The one-dimensional exponential model of [B–He]³⁺

Four electrons on a continuous line repel by w(r) = exp(−r/2), in atomic units. Fixed nuclei of charges 5 and 2 at x = −1.5 and 1.5 attract each with v(x) = −5 exp(−|x + 1.5|/2) − 2 exp(−|x − 1.5|/2). E is the lowest singlet, and E′ the lowest triplet. Nuclear repulsion is not included.

Bounds, including those on v, orbital energies and Onsager's cost, are rounded outwards (lower ones down, upper ones up). Gaps and the percentage recovered come from the printed numbers.

Cutting the line at ±9 with Neumann conditions can only lower E, and v ≥ −0.129 outside. With one, two, three or four electrons out there, their repulsion dropped and the rest bounded as below, the energy is at least −9.626 − 0.129 = −9.755, −7.565 − 2 × 0.129 = −7.823, −4.146 − 3 × 0.129 = −4.533 or −4 × 0.129 = −0.516. So a lower bound for |x| < 9 holds on the whole line, up to −9.755.

At the nuclei, v(−1.5) = −5 − 2 exp(−1.5) = −5.446 and v(1.5) = −5 exp(−1.5) − 2 = −3.116. Inside the cuts, orbitals 1 to 4 have energies of at least −4.146, −2.888, −2.317, −1.696. Dropping w gives E ≥ −2 × 4.146 − 2 × 2.888 = −14.068.

Onsager: w is positive definite, so the four electrons with countercharges 2.2 and 1 at −1.5 and 1.5 have energy ≥ 0, self-terms included. In place of their repulsion, v becomes −2.8 exp(−|x + 1.5|/2) − exp(−|x − 1.5|/2), at a cost of ½(4 + 2.2² + 1²)w(0) + 2.2w(3) ≤ 5.411. The new levels inside the cuts give E ≥ −2 × 2.164 − 2 × 1.378 − 5.411 = −12.495, recovering 54% of w's effect (about 2.92).

A preliminary trial state gives E ≤ −11.14. Bazley's inequality w ≥ P[P(w + c)⁻¹P]⁻¹P − c holds for any projection P and shift c > 0. If P keeps the orbital products with energy under the cutoff −11.14 + 6c, all others stay at or above −11.14, and a finite matrix gives the bound. Projected singly, the pairs in the orbitals (1,1,2,2), even or odd under exchange, would trade means for harmonic means:
pair | number | ⟨w⟩ | 1/⟨1/(w + 0.1)⟩ − 0.1
(1,1) even | 1 | 0.739 | 0.697
(1,2) odd | 3 | 0.508 − 0.065 ≈ 0.443 | 0.392
(1,2) even | 1 | 0.508 + 0.065 ≈ 0.573 | 0.481
(2,2) even | 1 | 0.546 | 0.429
First order is about −14.068 + 0.739 + 3 × 0.443 + 0.573 + 0.546 ≈ −10.881. The cutoff −10.54 keeps 30 singlets and gives −11.174. The best trial state's main configurations in the first eight orbitals have these uncertified weights.
orbitals | energy | in that matrix's lowest state | in the best trial state
(1,1,2,2) | −2 × 4.146 − 2 × 2.888 = −14.068 | 0.7285 | 0.7266
(1,1,2,3) | −2 × 4.146 − 2.888 − 2.317 = −13.497 | 0.1633 | 0.1636
(1,1,2,4) | −2 × 4.146 − 2.888 − 1.696 = −12.876 | 0.0822 | 0.0823
(1,2,2,3) | −4.146 − 2 × 2.888 − 2.317 = −12.239 | 0.0163 | 0.0160
(1,2,3,3) | −4.146 − 2.888 − 2 × 2.317 = −11.668 | 0.0020 | 0.0023
(1,1,3,4) | −2 × 4.146 − 2.317 − 1.696 = −12.305 | 0.0020 | 0.0021
(1,1,3,3) | −2 × 4.146 − 2 × 2.317 = −12.926 | 0.0017 | 0.0016
all others | – | 0.0040 | 0.0055

Rayleigh–Ritz with walls at ±9 gives upper bounds, and gaps are relative to w's effect, 2.92.
c | cutoff | Neumann states | lower | upper | gap | time
0.1 | −10.54 | 30 | −11.174 | −11.142 | 1.1% | 0.099 s
0.3 | −9.34 | 77 | −11.158 | −11.144 | 0.48% | 0.15 s
0.7 | −6.94 | 356 | −11.1501 | −11.1462 | 0.13% | 0.46 s
1 | −5.14 | 901 | −11.1486 | −11.1464 | 0.075% | 1.1 s
So −11.1486 ≤ E ≤ −11.1464. The trial state has ⟨Σw⟩ ≈ 2.67 and largest natural occupations 1.997, 1.960, 0.038, 0.003, with 2.54 and 1.46 electrons nearest to x = −1.5 and 1.5.

The same method encloses the other state.
state | bound without w (inside the cuts) | main orbitals and weight | lower | upper | minus E
lowest triplet | −13.497 | (1,1,2,3), 87% | −10.8308 | −10.8287 | [0.3156, 0.3199]

Moving the two nuclei gives:
distance | nuclear repulsion | that plus E | E′ − E
2 | 10w(2) = 3.6788 | [−8.5671, −8.5646] | [0.5715, 0.5782]
2.5 | 10w(2.5) = 2.8650 | [−8.8123, −8.8081] | [0.4466, 0.4550]
3 | 10w(3) = 2.231302 | [−8.9173, −8.9150] | [0.3156, 0.3199]
3.5 | 10w(3.5) = 1.7377 | [−8.9525, −8.9487] | [0.1957, 0.2036]
4.5 | 10w(4.5) = 1.0540 | [−8.9540, −8.9501] | [0.0436, 0.0545]